Bose–Hubbard model on the square-kagome lattice at filling 3

Each site of the infinite square-kagome lattice (a square array of squares of A sites, whose facing sides form triangles with a shared tip B) holds any number of bosons, n = b†b. An A site (2/3 of all) has 2 square bonds and 2 tip bonds, and a B site has 4 tip bonds.
H = −Σ_square K_ij − 3 Σ_tip K_ij + Σ u_i, with K_ij = b_i†b_j + h.c. and u = 10n(n − 1), to which B sites add 12n.
Bound e, the lowest energy per site at mean density ⟨n⟩ = 3.

Bounds and percentage ranges are rounded outwards (lower ends down, upper ends up). Gaps and other percentages come from the printed numbers.

Anderson's bound writes H as a sum of overlapping cluster Hamiltonians h, each at least its lowest level. A chemical potential handles the density: replacing u by v = u − 43n shifts e by −129. Each h conserves N = Σ n, so small N can be diagonalized (levels at or near the minimum are rounded down, to certified floors). For the tail of large N, h is bounded by a sum of one-site floors, since ±K_ij ≤ n_i + n_j.
A square bond has h = −K₁₂ + (1/8)(v₁ + v₂). On |3, 3⟩, |4, 2⟩, |5, 1⟩, |6, 0⟩ (symmetrized) it is [−69/4, −2√6, 0, 0; −2√6, −59/4, −√10, 0; 0, −√10, −29/4, −√6; 0, 0, −√6, 21/4]. For N = 0…7 the lowest levels are 0, −6.375, −11.858, −16.03, −19.041, −20.799, −21.3397, −20.637. For whole n the floor is 1.25n² − 7.625n ≥ 2n − 18.5 on each end, so h ≥ 2N − 37, which is at least −21 from N = 8 on.
A tip bond, from A to B, has h = −3K₁₂ + (3/8)v₁ + ¼v₂. For N = 0…7 the lowest levels are 0, −17.089, −29.041, −38.109, −44.101, −47.14, −47.1938, −44.265. For whole n the floor is 3.75n² − 22.875n ≥ 5n − 51.5 on A and 2.5n² − 13.25n ≥ 5n − 33 on B, so h ≥ 5N − 84.5, which is at least −44.5 from N = 8 on.
So e ≥ 129 + 2/3 × (−21.3397) + 4/3 × (−47.1938) ≥ 51.848.

For the star of bonds around an A site, let h be 0.42u − 20.1n at the centre, plus the mean of 0.11u − 4.8n − K over its 2 square neighbours, plus the mean of 0.105u − 4.3n − 1.74K over its 2 tip neighbours. For N = 0…17 the lowest levels are 0, −20.209, −32.195, −37.142, −40.473, −43.374, −45.94, −48.184, −50.119, −51.762, −53.12, −54.196, −54.992, −55.512, −55.7595, −55.734, −55.438, −54.873, and none is below −54.039 from there to N = 21. For whole n the floor is 4.2n² − 27.04n ≥ 1.5n − 47.82 on the centre, 0.55n² − 3.45n ≥ 1.5n − 11 on each of 2 tips and 0.525n² − 2.915n ≥ 1.5n − 9.26 on each of 2 tips, so h ≥ 1.5N − 88.34, which is at least −55.34 from N = 22 on.
For the star of bonds around a B site, let h be 0.79u − 38.5n at the centre, plus the mean of 0.94u − 44.4n − 8.52K over its 4 tip neighbours. For N = 0…21 the lowest levels are 0, −29.981, −47.896, −62.591, −75.945, −88.219, −99.416, −109.428, −118.276, −126.019, −132.671, −138.211, −142.63, −145.946, −148.167, −149.29, −149.309, −148.227, −146.051, −142.78, −138.41, −132.944. For whole n the floor is 7.9n² − 45.44n ≥ 6n − 83.22 on the centre and 2.35n² − 15.58n ≥ 6n − 49.15 on each of 4 tips, so h ≥ 6N − 279.82, which is at least −147.82 from N = 22 on.
The stars add up to H with u replaced by u − 47.1n, so e ≥ 141.3 + 2/3 × (−55.7595) + 1/3 × (−149.309) ≥ 54.357.

Trial states bound e from above. The best Gutzwiller product of one-site states that was found has probabilities P(0), P(1), … ≈ <0.001, 0.014, 0.191, 0.487, 0.265, 0.041, 0.002, <0.001, … with |⟨b⟩| = 1.58 on A, and 0.002, 0.068, 0.337, 0.412, 0.156, 0.023, 0.002, <0.001, … with |⟨b⟩| = 1.53 on B. From its unrounded amplitudes, on-site energy 78.561 and hopping −22.646 give e ≤ 55.915. Products of clusters of 2 sites, holding 1/4 of the square bonds and 1/4 of the tip bonds, give 55.792. Those of 3 sites, holding 1/2 of the square bonds and 1/2 of the tip bonds, give 55.631. Those of 4 sites, holding 3/8 of the square bonds and 9/16 of the tip bonds, give 55.604.

In the table, a cluster's bonds first have equal weights within a class, each with its share of its ends. Then each u, n and bond gets its own weight. The chemical potential is optimized for every entry. Sectors up to the listed N (lower for a row's smaller clusters) are certified one by one, on symmetric states, which hold the lowest level by Perron–Frobenius. A star's rim is the bonds among its tips. Gaps from the reweighted bounds to 55.604 are relative to T = 22.8, the size of the hopping energy in the cluster product.
clusters | sites | N ≤ | states in the largest sector | e ≥ (equal) | e ≥ (reweighted) | gap | seconds
bonds | 2, 2 | 24 | 25 | 51.853 | 51.943 | 16% | 0.2
triangles | 3 | 13 | 56 | 53.189 | 53.189 | 11% | 0.09
4-rings + tip bonds | 4, 2 | 16 | 145 | 52.189 | 52.258 | 15% | 0.2
stars | 5, 5 | 25 | 6825 | 54.308 | 54.377 | 5.4% | 4
stars with their rims | 5, 5 | 25 | 11921 | 54.174 | 54.378 | 5.4% | 6

Once averaged over the lattice's symmetries, a state has the same ⟨n⟩, ⟨u⟩ and ⟨K⟩ throughout each class, and reweighting exploits that. The optimum of the equally weighted stars with their rims has these uncertified averages:
part | averages | its best share of the class's u or K
α: 1 A site of degree 4 | ⟨n⟩ = 3.16, ⟨u⟩ = 74.87 | 0.42
β: 2 A sites of degree 2 | ⟨n⟩ = 3.16, ⟨u⟩ = 73.99 | 0.12
γ: 2 B sites of degree 2 | ⟨n⟩ = 2.76, ⟨u⟩ = 88.67 | 0.23
2 square bonds α–β | ⟨K⟩ = 5.07 | 1.00
2 tip bonds α–γ | ⟨K⟩ = 5.03 | 0.29
2 tip bonds β–γ | ⟨K⟩ = 5.20 | 0.02
δ: 1 B site of degree 4 | ⟨n⟩ = 2.73, ⟨u⟩ = 87.85 | 0.77
ε: 4 A sites of degree 2 | ⟨n⟩ = 3.09, ⟨u⟩ = 70.60 | 0.46
4 tip bonds δ–ε | ⟨K⟩ = 4.98 | 0.69
2 square bonds ε–ε | ⟨K⟩ = 5.12 | <0.01
After reweighting, ⟨u⟩ = 72.62 on A sites, ⟨u⟩ = 88.40 on B sites, ⟨K⟩ = 5.08 to 5.10 on square bonds and ⟨K⟩ = 5.03 on tip bonds. Leaving the weights of n, of u or of the bonds unoptimized gives 54.240, 54.234 or 54.219. With all weights free, also making equivalent sites agree on every P(n) up to n = 6 adds nothing visible. Thus 54.378 ≤ e ≤ 55.604, and the Gutzwiller bound is too high by 1.3% to 6.8% of T.

With the hopping scaled by s, using reweighted triangles:
s | e ≥ | Gutzwiller e ≤ | its largest |⟨b⟩|
1/4 | 69.459 | 70.638 | 1.23
1/2 | 64.629 | 66.479 | 1.44
3/4 | 59.087 | 61.420 | 1.53
5/4 | 47.073 | 50.134 | 1.61
3/2 | 40.806 | 44.160 | 1.63
2 | 27.959 | 31.808 | 1.65
As e is concave in s, the true hopping energy at s = 1 is at least (27.959 − 55.604)/1 = −27.645 and at most (55.604 − 69.459)/0.75 < −18.473.